Quantum bond vibrations in the cation of pentalene, C₈H₆⁺

In a Su–Schrieffer–Heeger model without Coulomb terms, 7 π electrons in all, each of spin ½, move on 8 carbon atoms, bonded along 1–2–3–4–5–6–7–8–1, 3–7. The one-electron matrix h has −t on each of the 9 bonds, and each t is the coordinate of its own untruncated oscillator, with the potential (t − 1)²/κ and the quantum ω. In units of an unstrained bond's hopping, κ = 0.6 and ω = 0.1. Enclose the ground energy E, counted from the free oscillators' zero-point energy.

Bounds are rounded outwards (lower ones down, upper ones up), and both terms of a bond's energy are rounded so as to lower it. The tables' gaps come from the printed numbers.

At t = 1, det(x + h) = x(x − 1)(x + 2)(x² − 2)(x³ − x² − 4x + 2). The occupied Hückel levels are −2.343, −1.414, −1.000, −0.471, the last singly, which give −9.985. A Lewis structure that doubles 1–8, 2–3, 4–5, at t = 1.6, gives E ≤ −3·2.6 = −7.8.

At any geometry the electrons' energy is at least −tr|X| − μ, with X = h − μ, and tr|X| ≤ tr(A + XA⁻¹X)/2 for every matrix A > 0. That is quadratic in the t's, so H lies above a set of softened harmonic oscillators. For μ = 0 and a diagonal A, each atom adds −A/2. A bond gains −ct², with c the mean of 1/A on its two atoms, and its ground energy is −c/(1 − κc) + (ω/2)(√(1 − κc) − 1).
A = 2.1, as in McClelland's bound, gives E ≥ −8·1.05 − 9(0.6667 + 0.0078) = −14.4705. Better, take A = 2 on the six atoms with two bonds and 2.4 on the two atoms with three bonds:
four bonds of type 2–2: c = 1/2, 1 − κc = 7/10, energy −0.7143 − 0.0082
four bonds of type 2–3: c = 11/24, 1 − κc = 29/40, energy −0.6322 − 0.0075
one bond of type 3–3: c = 5/12, 1 − κc = 3/4, energy −0.5556 − 0.0067
So E ≥ −(6·2 + 2·2.4)/2 − 4·0.7225 − 4·0.6397 − 1·0.5623 = −14.4111.

From above, relaxing the bonds to t = 1 + κp, with p the bond order, moves the levels to −3.09, −1.92, −1.41, −0.56, at an elastic cost of 1.710. From the unrounded levels, that determinant gives E ≤ −11.689, and mixing in states with one phonon and one electron–hole pair gives E ≤ −11.730 (20 ms). The tables give upper minus lower bound relative to the upper bound's gain over Hückel, here 1.745. The choice A = |X|, with μ at the Fermi level, makes the inequality exact at one geometry, but here μ lies on the half-filled level, so |X| is singular. The first two rows are worked above, and the last bound is a separate certificate with a full matrix A.
A | E ≥ | gap
a number | −14.4705 | 157%
by number of bonds | −14.4111 | 154%
optimized (8 ms) | −12.033 | 17%

The optimized A leaves frequencies of 0.30, 0.36, 0.40, 0.43, 0.62, 0.72, 0.77, 0.79, 0.84 times ω. Against the determinant it loses 0.344, 45% of that in the potential's minimum and 55% in zero-point energy, while the phonon admixture gains 0.041. Uncertified:
bonds | relaxed t | mean t in the lower bound
1–2, 1–8, 4–5, 5–6 | 1.36 | 1.35
2–3, 3–4, 6–7, 7–8 | 1.35 | 1.34
3–7 | 1.17 | 1.17

one change | range of relaxed t | E ≥, optimized A | E ≤ | gap
ω = 0.03 | as above | −11.889 | −11.702 | 11%
ω = 0.3 | as above | −12.358 | −11.793 | 31%
ω = 0.5 | as above | −12.629 | −11.843 | 42%
ω = 1 | as above | −13.214 | −11.935 | 66%
κ = 0.1 | 1.03 to 1.06 | −10.370 | −10.276 | 32%
κ = 0.2 | 1.06 to 1.12 | −10.709 | −10.568 | 24%
κ = 0.3 | 1.09 to 1.18 | −11.043 | −10.859 | 21%
κ = 1.2 | 1.26 to 1.84 | −14.063 | −13.470 | 17%
κ = 1.5 | 1.25 to 2.11 | −15.117 | −14.361 | 17%